LiH³⁺ at a bond length of 0.4 in a spheroidal cavity and in an electric field: a moment bootstrap for the energy, and which identities to add

An electron moves around two fixed nuclei on the z axis: A, of charge 3, at z = −0.2, and B, of charge 1, at z = 0.2. Its distances are a from A and b from B. An electric field of −15 is parallel to z. A hard wall confines it to a + b ≤ 1.6. E is the ground-state energy. In atomic units, without the constant Coulomb energy between A and B,
  H = −∇²/2 + V, with V = −3/a − 1/b − 15z.
A large variational calculation gives E ≈ −4.69363 (computed). The task is to prove a lower bound without a basis set.

Use the prolate spheroidal coordinates λ = 5(a + b)/2 and μ = 5(a − b)/2, and let p = λ² − μ², so that 1 ≤ λ ≤ 4, −1 ≤ μ ≤ 1 and V = −20λ/p + 10μ/p − 3λμ. The lowest state is unique and has no nodes, so it is a function of λ and μ. With Δ = ∇²,
  |∇λ|² = 25(λ² − 1)/p, |∇μ|² = 25(1 − μ²)/p, ∇λ·∇μ = 0, Δλ = 50λ/p, Δμ = −50μ/p.

Let ψ be the lowest state, ⟨X⟩ the mean of X with weight |ψ|², and g = ∇ ln ψ. For any function f, ⟨f(H − E)⟩ = 0, which after integrating by parts reads
  ⟨f|g|²/2 + f(V − E) − Δf/4⟩ = 0.
For any vector field Y, integrating by parts gives
  ⟨Y·g + div Y/2⟩ = 0,
where div(h∇v) = ∇h·∇v + hΔv. Here Y and ∇f must stay bounded near the charges, have no jumps, and grow at most like a power, so that no boundary term is left. The bootstrap keeps a few of these identities, forgets that they come from a wave function, and allows any probability distribution of the configuration and of g that satisfies them. The bound is the lowest energy of any allowed distribution. An identity that this distribution already satisfies can't improve it alone. One that it violates may not either, if other distributions tie with it. To prove a bound, add the identities with multipliers, so that f and Y become sums. Completing the square in g gives
  ⟨f(V − E) − Δf/4 + div Y/2 − |Y|²/(2f)⟩ ≤ 0, provided that f ≥ 0.
So if the function in these brackets is nowhere negative with E₀ in place of E, then (E − E₀)⟨f⟩ ≥ 0, and E ≥ E₀. “Proved” means that this was verified rigorously for all configurations by Bernstein subdivision. Proved bounds are rounded down, and the gaps and their percentages come from the bounds and E as printed. Limits are for ε → 0⁺, and a vanishing probability can still add to a mean that is large there. The distributions are rounded, so they meet even the kept identities only to within about 3% of their terms.

Each round scans a list of 28 simple identities for single additions, taking each f with its matching Y. It also looks for groups, by adding all the identities up to some degree and, if they gain, dropping the least useful in turn. It sets aside additions that gain too little, are numerically doubtful, or would bring more than 6 new identities or 17 in all. Of the rest it keeps the one with the largest estimate of ln(old gap/new gap)/(n + 1), even if another has a better bound. Here n is the number of identities added, and the gap is to the computed E. Any other additions shown are picked afterwards, and only if their bounds are worse and don't nearly tie. The tests on the distributions also come afterwards, and play no part in the choice.

Start with (1) and (2):
  (1) f = 1: ⟨|g|²⟩/2 − 20⟨λ/p⟩ + 10⟨μ/p⟩ − 3⟨λμ⟩ − E = 0.
  (2) Y = ∇λ: ⟨∇λ·g⟩ + 25⟨λ/p⟩ = 0.
With f = 1 and Y = 1.2∇λ, E ≥ −27 is proved, which leaves a gap of 22 to the computed E.
The allowed distribution with the lowest energy is about this one (computed), which no wave function has:
  probability 1 at λ = 4, μ = 1 (at the wall, on the axis, 0.60 from B), with g = −1.2∇λ
  probability 1.9ε at λ = 1, μ = ε − 1 (at A), with g = −1.2∇λ

Round 1. Some of the candidate identities, tested on this distribution with E = −27:
  (3) Y = ∇μ: ⟨∇μ·g⟩ − 25⟨μ/p⟩ = 0.
    Here the left side is 0 + 22.1 ≈ 22.1.
  (4) Y = λ∇μ: ⟨λ∇μ·g⟩ − 25⟨λμ/p⟩ = 0.
    Here the left side is 0 + 17.1 ≈ 17.1.
  (5) Y = λμ∇μ: ⟨λμ∇μ·g⟩ + 25⟨λ/p⟩/2 − 75⟨λμ²/p⟩/2 = 0.
    Here the left side is 0 + 15.2 − 45.6 ≈ −30.4.
Adding identities to those kept so far would give (computed):
  (3): E ≥ −20.0
  (4): E ≥ −22.0
  (5): E ≥ −14.5
Keep (5). With f = 1 and Y = 0.65∇λ − 0.6λμ∇μ, E ≥ −14.5 is proved, which leaves a gap of 9.8.
The allowed distribution with the lowest energy is about this one (computed), which no wave function has:
  probability 0.84 at λ = 4, μ = 0.8 (at the wall, 0.64 from B), with g = −0.65∇λ + 1.92∇μ
  probability 0.16 at λ = 1, μ = −0.69 (between A and B, 0.062 from A), with g = −0.65∇λ − 0.414∇μ

Round 2. Some of the candidate identities, tested on this distribution with E = −14.5:
  (6) f = λ: ⟨λ|g|²⟩/2 − 25⟨λ/p⟩/2 − 20⟨λ²/p⟩ + 10⟨λμ/p⟩ − 3⟨λ²μ⟩ − E⟨λ⟩ = 0.
    Here the left side is 21.3 − 6.6 − 23.6 − 0.4 − 31.9 + 51.0 ≈ 9.8.
  (7) Y = μ∇λ: ⟨μ∇λ·g⟩ + 25⟨λμ/p⟩ = 0.
    Here the left side is −10.7 − 0.9 ≈ −11.6.
  (8) f = μ: ⟨μ|g|²⟩/2 + 25⟨μ/p⟩/2 − 20⟨λμ/p⟩ + 10⟨μ²/p⟩ − 3⟨λμ²⟩ − E⟨μ⟩ = 0.
    Here the left side is 3.96 − 2.09 + 0.71 + 1.80 − 6.68 + 8.14 ≈ 5.84.
  (3) as above.
    Here the left side is −0.71 + 4.17 ≈ 3.46.
Adding identities to those kept so far would give (computed):
  (6) and (7): E ≥ −11.6
  (7) and (8): E ≥ −12.5
  (3): E ≥ −14.1
Keep (6) and (7). Leaving one of them out would give, for example (computed):
  (6) alone: E ≥ −13.9
  (7) alone: E ≥ −12.7
With f = 1 − 0.14λ and Y = (0.39 − 0.33μ)∇λ − 0.26λμ∇μ, E ≥ −11.8 is proved, which leaves a gap of 7.1.

Round 3. Some of the candidate identities:
  (9) f = λ³: ⟨λ³|g|²⟩/2 + 75⟨λ/p⟩/2 − 75⟨λ³/p⟩ − 20⟨λ⁴/p⟩ + 10⟨λ³μ/p⟩ − 3⟨λ⁴μ⟩ − E⟨λ³⟩ = 0.
  (10) Y = λ³∇λ: ⟨λ³∇λ·g⟩ + 125⟨λ⁴/p⟩/2 − 75⟨λ²/p⟩/2 = 0.
Adding identities to those kept so far would give (computed):
  (9) and (10): E ≥ −8.2
  (3): no gain (meaning under about 1% of what is left to gain)
  (8): no gain
  (10): E ≥ −10.5
Keep (9) and (10). With f = 1 + 0.8λ − 0.05λ³ and Y = (1.56 − 0.5μ − 0.005λ³)∇λ − 0.5λμ∇μ, E ≥ −8.3 is proved, which leaves a gap of 3.6.
The allowed distribution with the lowest energy is about this one (computed), which no wave function has:
  probability 0.471 at λ = 1.49, μ = 0.31 (0.24 from B), with g = −0.685∇λ + 0.11∇μ
  probability 0.39 at λ = 3.05, μ = 0.94 (0.42 from B), with g = −0.469∇λ + 0.709∇μ
  probability 0.067 at λ = 4, μ = −0.6 (at the wall, 0.68 from A), with g = −1.54∇λ − 1.2∇μ
  probability 0.063 at λ = 4, μ = 0.45 (at the wall, 0.71 from B), with g = −1.02∇λ + 0.9∇μ
  probability 0.009 at λ = 1.12, μ = −1 (on the axis, 0.024 from A), with g = −1.12∇λ − 0.31∇μ

Round 4. Some of the candidate identities, tested on this distribution with E = −8.3:
  (11) f = μ²: ⟨μ²|g|²⟩/2 − 25⟨1/p⟩/2 + 75⟨μ²/p⟩/2 − 20⟨λμ²/p⟩ + 10⟨μ³/p⟩ − 3⟨λμ³⟩ − E⟨μ²⟩ = 0.
    Here the left side is 2.13 − 3.90 + 3.75 − 4.11 + 0.09 − 2.89 + 3.62 ≈ −1.31.
  (12) Y = μ²∇λ: ⟨μ²∇λ·g⟩ + 25⟨λμ²/p⟩ = 0.
    Here the left side is −5.88 + 5.14 ≈ −0.74.
  (8) as above.
    Here the left side is 0.58 + 0.95 − 3.85 + 1.00 − 3.83 + 4.08 ≈ −1.07.
  (3) as above.
    Here the left side is 0.64 − 1.90 ≈ −1.26.
  (13) Y = λ²μ∇λ: ⟨λ²μ∇λ·g⟩ + 50⟨λ³μ/p⟩ − 25⟨λμ/p⟩ = 0.
    Here the left side is −29.5 + 68.2 − 4.8 ≈ 33.9.
  (4) as above.
    Here the left side is 1.07 − 4.81 ≈ −3.74.
Adding identities to those kept so far would give (computed):
  (11) and (12): E ≥ −8.1
  (8): no gain
  (3): E ≥ −8.1
  (13): E ≥ −7.4
  (4): E ≥ −8.0
Keep (13). With f = 1 + 0.46λ − 0.04λ³ and Y = (1.24 − 0.7μ − 0.015λ³ + 0.05λ²μ)∇λ − 0.24λμ∇μ, E ≥ −7.5 is proved, which leaves a gap of 2.8.

Round 5. Some of the candidate identities:
  (14) Y = μ²∇μ: ⟨μ²∇μ·g⟩ + 25⟨μ/p⟩ − 50⟨μ³/p⟩ = 0.
  (15) f = λ²: ⟨λ²|g|²⟩/2 + 25⟨1/p⟩/2 − 75⟨λ²/p⟩/2 − 20⟨λ³/p⟩ + 10⟨λ²μ/p⟩ − 3⟨λ³μ⟩ − E⟨λ²⟩ = 0.
  (16) Y = λ²∇λ: ⟨λ²∇λ·g⟩ + 50⟨λ³/p⟩ − 25⟨λ/p⟩ = 0.
  (17) Y = λ²∇μ: ⟨λ²∇μ·g⟩ − 25⟨λ²μ/p⟩ = 0.
Adding identities to those kept so far would give (computed):
  (3), (14), (15) and (16): E ≥ −6.21
  (3): E ≥ −7.30
  (8): E ≥ −7.32
  (4): E ≥ −7.31
  (17): E ≥ −7.33
Keep (3), (14), (15) and (16). Leaving one of them out would give, for example (computed):
  (3), (14) and (15) alone: E ≥ −6.75
  (3), (14) and (16) alone: E ≥ −6.91
With f = 1 − 0.83λ + 0.4λ² − 0.063λ³ and Y = (0.164 − 0.23μ + 0.09λ² − 0.024λ³ + 0.016λ²μ)∇λ + (−0.06 − 0.075λμ + 0.04μ²)∇μ, E ≥ −6.29 is proved, which leaves a gap of 1.6.
One more round was tried, but did not end in a better proved bound.

With 12 identities, the gap is 7.2% of the first one.